A one-dimensional cluster ABC with contact forces

The real line holds one particle A of mass 2, one particle B of mass 2 and one particle C of mass 9. H = Σpᵢ²/2mᵢ + Σgᵢⱼδ(xᵢ − xⱼ) over three pairs (ħ = 1), where g(AB) = 1, g(AC) = −2 and g(BC) = −4. Is ABC stable, and where is the bottom E of its spectrum?

Decimal bounds, including those on the margin of stability, are rounded outwards (lower ones down, upper ones up). Percentages come from the printed bounds.

A pair of reduced mass μ has the cusp exp(−κ|x|), with κ = −μg: κ(AB) = −1 × 1 = −1, κ(AC) = 2 × 18/11 = 36/11 and κ(BC) = 4 × 18/11 = 72/11. So AC is bound at −½ × 36/11 × 2 = −36/11 and BC is bound at −½ × 72/11 × 4 = −144/11.

Hall–Post: the internal kinetic energy is the sum of the pairs' relative ones with weights (mᵢ + mⱼ)/13, and each weight divides that pair's energy. Dropping the AB repulsion leaves E ≥ −(36/11)/(11/13) − (144/11)/(11/13) = −2340/121 ≥ −19.3389.

Barta: E is at least the least Hψ/ψ of any positive ψ. The product ψ of the three cusps cancels every δ, and decays in each gap at the rate a = Σκ of the pairs spanning it. With vᵢ = −∂ᵢ ln ψ/mᵢ, the three orderings up to reflection have
ordering | a | v | Hψ/ψ = −Σ½mv² | probability
ABC | 25/11, 108/11 | −25/22, −83/22, 12/11 | −625/484 − 6889/484 − 648/121 = −5053/242 | 61/194
ACB | 25/11, 61/11 | −25/22, −4/11, 61/22 | −625/484 − 72/121 − 3721/484 = −2317/242 | 54/97
BAC | 61/11, 108/11 | −61/22, −47/22, 12/11 | −3721/484 − 2209/484 − 648/121 = −4261/242 | 25/194
The least value, in ABC, proves E ≥ −5053/242 ≥ −20.8802. The probabilities go as 1/Πa, and averaging gives E ≤ −30227/2134 ≤ −14.1644.

The v need not be a gradient. Squaring ∂ᵢ + mᵢvᵢ proves E ≥ −max Σ½mv² whenever the separation speeds of two neighbours, before and after their exchange, add up to at least −2g: −2 for AB, 4 for AC and 8 for BC. The optimum rounds to this, with v reversed and negated in mirror images.
ordering | v | Σ½mv²
ABC | −0.87, −3.2, 0.9 | 14.6419
ACB | −1.37, −0.46, 3.44 | 14.6627
BAC | −2.42, −2.09, 1 | 14.7245
In ACB, for instance, AC has 0.91 + 3.09 = 4 with CAB and CB has 3.9 + 4.1 = 8 with ABC. Hence E ≥ −14.7245.

For an upper bound, let the rate in a gap depend freely on the two groups that it separates: a = 2.3 for A–BC, 6.2 for B–AC and 9.1 for C–AB.
ordering | probability | v | Σ½mv² | contacts Σga
ABC | 0.3523 | −1.15, −3.4, 91/90 | 17.48 | 2.3 − 36.4 = −34.1
ACB | 0.5170 | −1.15, −13/30, 3.1 | 11.78 | −4.6 − 24.8 = −29.4
BAC | 0.1307 | −3.1, −1.45, 91/90 | 16.31 | 6.2 − 18.2 = −12
The unrounded entries give E ≤ −14.4016, and sums of 3, 8 and 24 such functions give −14.4506, −14.4981 and −14.5076 (0.68 s).

Against E ≤ −14.5076, relative gaps are 33% for Hall–Post, 44% for Barta and 1.1% for the unrounded v, whose bound is −14.6633 (9 ms). Dropping the AB repulsion lowers that to −16.453. Uncertified, the optimum's multipliers (and the trial state) give probability 0.465 (0.494) to ACB, 0.393 (0.371) to ABC and 0.142 (0.135) to BAC, while ⟨δ⟩ is 1.37 (1.54) for AB, 2.55 (2.45) for AC and 6.40 (6.41) for BC.

Thresholds are −144/11 for A + BC, −36/11 for B + AC and 0 for C + AB. So ABC is stable, by at least 1.4166 and at most 1.5724, against A + BC.